Bounds on the magnetization curve of the spin-1 Heisenberg antiferromagnet on a bond-depleted square lattice, J = (2/3, 1/4, 1/2, 1)

Spins 1 sit on an infinite square lattice with 1/6 of its bonds removed. Its 2D cell has six sites (A1, A2, B1 to B4), and A2(1,0) is A2 shifted by (1,0) cells. Each cell's ten bonds form four symmetry classes:
class 1, J₁ = 2/3: B1–B3, B2–B4 (making dimers)
class 2, J₂ = 1/4: A1–A2, A1–A2(1,0) (making chains)
class 3, J₃ = 1/2: A1–B1, A1–B2, A2–B3(−1,0), A2–B4 (making three-site paths)
class 4, J₄ = 1: B1–B2(0,−1), B3–B4(1,−1) (making dimers)
H = Σ J Sᵢ·Sⱼ − h Σ Sᶻᵢ counts each bond once, with ħ = 1. Bound the ground-state energy per site e at every h ≥ 0, and the field h* at which all spins become polarized.

Decimal bounds and ranges are rounded outwards (lower ends down, upper ends up). Gaps and the trial energy's size come from the rounded bounds.

Let c₁, c₂, c₃, c₄ be the mean of ⟨S·S⟩ over each class, and m that of ⟨Sᶻ⟩, which by site letter is m = (1/3)m(A) + (2/3)m(B). Then e = (2/9)c₁ + (1/12)c₂ + (1/3)c₃ + (1/3)c₄ − hm. A piece with total spin T has Tᶻ ≤ T, so any rising line under its levels, plotted against T, is an operator inequality in Tᶻ. Averaged over the piece's symmetry copies, it holds for these means in any state. S₁, S₂, … are a piece's spins as listed, and a sum of spins shares its letter with its quantum number.

The bond B1–B3 has levels −2, −1, 1 at T = 0, 1, 2, so c₁ ≥ max[−2, 2m(B) − 2, 4m(B) − 3].
The bond A1–A2 likewise gives c₂ ≥ max[−2, 2m(A) − 2, 4m(A) − 3].
The bond A1–B1 likewise gives c₃ ≥ max[−2, m(A) + m(B) − 2, 2m(A) + 2m(B) − 3].
The bond B1–B2(0,−1) likewise gives c₄ ≥ max[−2, 2m(B) − 2, 4m(B) − 3].
(a) On the three-arm star {B1, A1, B3, B2(0,−1)}, K = S₂+S₃+S₄ and T = S₁+K give S₁·K = (1/2)T(T+1) − (1/2)K(K+1) − 1. Its lowest level for each T is −2, −3, −4, −1, 3 at T = 0, 1, 2, 3, 4, and Tᶻ averages to m(A) + 3m(B). So
  c₁ + c₃ + c₄ ≥ max[−4, 3m(A) + 9m(B) − 10, 4m(A) + 12m(B) − 13].
(b) On the square {A1, B3, B1, A2(1,0)} (opposite corners first), K = S₁+S₂, L = S₃+S₄ and T = K+L give K·L = (1/2)T(T+1) − (1/2)L(L+1) − (1/2)K(K+1). Its lowest level for each T is −6, −5, −3, 0, 4 at T = 0, 1, 2, 3, 4, and Tᶻ averages to 2m(A) + 2m(B). So
  c₁ + c₂ + 2c₃ ≥ max[−6, 2m(A) + 2m(B) − 6, 4m(A) + 4m(B) − 7, 6m(A) + 6m(B) − 9, 8m(A) + 8m(B) − 12].
(c) On the four-arm star {A1, A2, B1, B2, A2(1,0)}, K = S₂+S₃+S₄+S₅ and T = S₁+K give S₁·K = (1/2)T(T+1) − (1/2)K(K+1) − 1. Its lowest level for each T is −2, −3, −4, −5, −1, 4 at T = 0, 1, 2, 3, 4, 5, and Tᶻ averages to 3m(A) + 2m(B). So
  2c₂ + 2c₃ ≥ max[−5, 12m(A) + 8m(B) − 17, 15m(A) + 10m(B) − 21].

Minimizing e under these, with c₁ ≤ 1, c₂ ≤ 1, c₃ ≤ 1, c₄ ≤ 1, |m(A)| ≤ 1 and |m(B)| ≤ 1, gives a broken line:
h | optimal c₁, c₂, c₃, c₄ | optimal m(A), m(B) | e ≥
0 to 1/12 | 0, −1/2, −2, −2 | 0, 0 | −11/8
1/12 to 13/30 | −1/2, −1, −3/2, −2 | 1/2, 0 | −49/36 − (1/6)h
13/30 to 19/18 | −11/14, −15/14, −10/7, −25/14 | 13/28, 3/28 | −673/504 − (19/84)h
19/18 to 23/21 | −4/5, −1, −7/5, −9/5 | 1/2, 1/10 | −239/180 − (7/30)h
23/21 to 7/6 | −4/3, 1/3, −1, −5/3 | 5/6, 1/6 | −125/108 − (7/18)h
7/6 to 13/6 | −3/2, 1/2, −1, −3/2 | 3/4, 1/4 | −9/8 − (5/12)h
13/6 to 8/3 | −5/3, 1, −2/3, −5/3 | 1, 1/6 | −115/108 − (4/9)h
8/3 to 13/3 | −1, 1, 0, −1 | 1, 1/2 | −17/36 − (2/3)h
above 13/3 | 1, 1, 1, 1 | 1, 1 | 35/36 − h
As e is concave in h, and its slope is at least −1, only the corners need proof, each by a positive combination of the inequalities. For example:
  h = 0: e = (1/36)c₃ + (1/9)c₄ + (2/9)(c₁ + c₃ + c₄) + (1/12)(c₂ + c₃) ≥ −1/18 − 2/9 − 8/9 − 5/24 = −11/8
  h = 23/21: e = (1/252)(c₂ − 4m(A)) + (2/63)(c₃ − m(A) − m(B)) + (4/21)(c₄ − 2m(B)) + (1/7)(c₁ + c₃ + c₄) + (5/63)(c₁ + c₂ + 2c₃ − 4m(A) − 4m(B)) ≥ −1/84 − 4/63 − 8/21 − 4/7 − 5/9 = −19/12
  h = 13/3: e = (4/9)(−m(A)) + (2/9)(c₁ − 4m(B)) + (1/12)(c₂ − 4m(A)) + (1/3)(c₃ − 2m(A) − 2m(B)) + (1/3)(c₄ − 4m(B)) ≥ −4/9 − 2/3 − 1/4 − 1 − 1 = −121/36

Trial states give upper bounds. In the cone state the spins have azimuth 0° at A1, 180° at A2, 180° at B1, 180° at B2, 0° at B3, 0° at B4, advancing by 0° and 180° per cell along the axes, and one polar angle θ. So e ≤ −(35/36) sin²θ + (35/36) cos²θ − h cos θ, which is least at cos θ = (9/35)h, up to 1.
State 1 has all spins up: c₁ = 1, c₂ = 1, c₃ = 1, c₄ = 1 and m = 1, so e ≤ 35/36 − h.

The pieces are added one at a time below. Gaps are relative to 0.972, the size of the trial energy at h = 0. The last column is what the inequalities allow once e is at most the trial energy, before that is rounded.
h | e ≥ from bonds | with (a) | with (b) | with (c) | e ≤ | gap | m over its saturated value
0 | −1.945 | −1.500 | −1.500 | −1.375 | −0.972 (cone) | 41% | ≤ 0.48
1 | −1.945 | −1.634 | −1.563 | −1.562 | −1.100 (cone) | 48% | ≤ 0.68
2 | −2.028 | −2.000 | −1.959 | −1.959 | −1.486 (cone) | 49% | 0.05 to 0.81
3 | −2.473 | −2.473 | −2.473 | −2.473 | −2.129 (cone) | 35% | 0.28 to 0.93
4 | −3.139 | −3.139 | −3.139 | −3.139 | −3.027 (state 1) | 12% | 0.58 to 1.00

Above h = 13/3 the lower bound equals the polarized state's energy, so h* ≤ 13/3. The cone is lower than that state up to h = 35/9. Small tilts εu, with u = 1, −1, −2, −2, 2, 2 on A1, A2, B1, B2, B3, B4 and reversed with each step along the second axis, do better. As Σ(uᵢ − uⱼ)² is 32, 8, 36 and 32 by class, they change a cell's energy by ε²/2 times hΣSᵢuᵢ² − ΣJSᵢSⱼ(uᵢ − uⱼ)² = 18h − 220/3, which is negative for h < 110/27. So 4.074 ≤ h* ≤ 4.334.